Excited levels of the Cornell potential for bottomonium, bounded by tangent power laws

In the continuum in three dimensions, H = −0.2∇² + V(r), in GeV and GeV⁻¹, for two quarks of mass 5, with V(r) = −0.25/r + 0.15r. A level (n,ℓ) has n radial nodes and angular momentum ℓ. Bound (0,5), (1,4), (2,2), (2,3), (4,0), (3,4), (6,0), (2,8) and (8,1), with errors relative to each level's kinetic energy.

Bounds are rounded outwards (lower ones down, upper ones up). Errors and gaps come from the printed numbers.

Here V′ = 0.25/r² + 0.15 is positive, and V″ = −0.5/r³. If V is a convex function of h(r), each tangent c + a h lies below V and bounds every level from below, by min–max. Concavity gives upper bounds. Any contact radius t is valid. The tables round the best t, and give the tangent's a and c, the level in the potential a h, and the bound that results. Errors are measured from the middle of the node count's intervals, in the last table.

For h = −1/r, rV″ + 2V′ = 0.3 is positive, so V is convex in h. Then a = 0.25 + 0.15t² and c = 0.3t. The Coulomb levels give E ≥ c − 1.25a²/N², with N = n + ℓ + 1. This is best where t³V′ = 0.25t + 0.15t³ equals 0.4N².
level | N | t | a | c | level of a h | lower | error
(0,5) | 6 | 4.5 | 3.2875 | 1.3500 | −0.3753 | 0.974 | 11%
(1,4) | 6 | 4.5 | 3.2875 | 1.3500 | −0.3753 | 0.974 | 31%
(2,2) | 5 | 3.9 | 2.5315 | 1.1700 | −0.3204 | 0.849 | 54%
(2,3) | 6 | 4.5 | 3.2875 | 1.3500 | −0.3753 | 0.974 | 48%
(4,0) | 5 | 3.9 | 2.5315 | 1.1700 | −0.3204 | 0.849 | 81%
(3,4) | 8 | 5.4 | 4.624 | 1.6200 | −0.4176 | 1.202 | 51%
(6,0) | 7 | 5 | 4.000 | 1.5000 | −0.4082 | 1.091 | 86%
(2,8) | 11 | 6.8 | 7.186 | 2.0400 | −0.5335 | 1.506 | 29%
(8,1) | 10 | 6.4 | 6.394 | 1.92000 | −0.51104 | 1.408 | 84%

For h = r², rV″ − V′ = −0.75/r² − 0.15 is negative, so V is concave in h. Then a = 0.025(5 + 3t²)/t³ and c = 0.075(t − 5/t). The oscillator gives E ≤ c + M√(0.2a), with M = 4n + 2ℓ + 3. This is best where t³V′ = 0.25t + 0.15t³ equals 0.1M².
level | M | t | a | c | level of a h | upper | error
(0,5) | 13 | 4.7 | 0.01716 | 0.2727 | 0.7616 | 1.035 | 5.0%
(1,4) | 15 | 5.2 | 0.015312 | 0.3179 | 0.8301 | 1.148 | 12%
(2,2) | 15 | 5.2 | 0.015312 | 0.3179 | 0.8301 | 1.148 | 20%
(2,3) | 17 | 5.7 | 0.013833 | 0.3617 | 0.8942 | 1.256 | 17%
(4,0) | 19 | 6.1 | 0.012846 | 0.3960 | 0.9631 | 1.360 | 28%
(3,4) | 23 | 7 | 0.0110787 | 0.47143 | 1.08265 | 1.555 | 17%
(6,0) | 27 | 7.8 | 0.0098788 | 0.53692 | 1.20014 | 1.738 | 26%
(2,8) | 27 | 7.8 | 0.0098788 | 0.53692 | 1.20014 | 1.738 | 11%
(8,1) | 37 | 9.6 | 0.0079538 | 0.6809 | 1.4757 | 2.157 | 23%

For h = r, V″ = −0.5/r³ is negative, so V is concave in h. Then a = 0.25/t² + 0.15 and c = −0.5/t. By scaling, E ≤ c + 0.2ε(5a)^(2/3), where ε is a node-count bound for −∇² + r.
level | ε | t | a | c | level of a h | upper | error
(0,5) | 6.4931 | 4.6 | 0.161815 | −0.10870 | 1.12756 | 1.0189 | 0.72%
(1,4) | 6.9993 | 5 | 0.160000 | −0.10000 | 1.20636 | 1.1064 | 1.9%
(2,2) | 6.8689 | 4.9 | 0.16041 | −0.1020 | 1.1859 | 1.084 | 4.4%
(2,3) | 7.5047 | 5.4 | 0.15857 | −0.0926 | 1.2858 | 1.194 | 3.2%
(4,0) | 7.9442 | 5.7 | 0.15769 | −0.0877 | 1.3560 | 1.269 | 9.0%
(3,4) | 9.1684 | 6.6 | 0.15574 | −0.0758 | 1.5520 | 1.477 | 2.3%
(6,0) | 10.041 | 7.3 | 0.15469 | −0.0685 | 1.6921 | 1.624 | 6.4%
(2,8) | 10.383 | 7.5 | 0.154444 | −0.06667 | 1.74789 | 1.6813 | 0.83%
(8,1) | 12.4 | 9 | 0.15309 | −0.0556 | 2.0752 | 2.020 | 3.3%

A validated node count gives the true levels. They are shown with the gap between the best bounds above, the uncertified kinetic energy and mean radius, and the local power 1 + rV″/V′ there:
level | E between | envelope gap | ⟨T⟩ | ⟨r⟩ | power
(0,5) | 1.01620 and 1.01621 | 12% | 0.376 | 4.64 | 0.86
(1,4) | 1.09858 and 1.09859 | 33% | 0.405 | 5.01 | 0.88
(2,2) | 1.0661 and 1.0662 | 58% | 0.402 | 4.89 | 0.87
(2,3) | 1.1802 and 1.1803 | 51% | 0.433 | 5.38 | 0.89
(4,0) | 1.2272 and 1.2273 | 90% | 0.466 | 5.65 | 0.90
(3,4) | 1.4651 and 1.4652 | 53% | 0.521 | 6.62 | 0.93
(6,0) | 1.5873 and 1.5874 | 92% | 0.577 | 7.21 | 0.94
(2,8) | 1.67643 and 1.67644 | 30% | 0.584 | 7.53 | 0.94
(8,1) | 1.9968 and 1.9969 | 88% | 0.699 | 8.99 | 0.96

Of the eight steps between these levels in order of energy, the envelopes prove none. Convexity in −1/r itself (Baumgartner–Grosse–Martin) puts (1,4) above (0,5) and (2,3) above (1,4), in fact by 0.082 and 0.082. Concavity in r² puts (2,2) below (1,4), in fact by 0.032.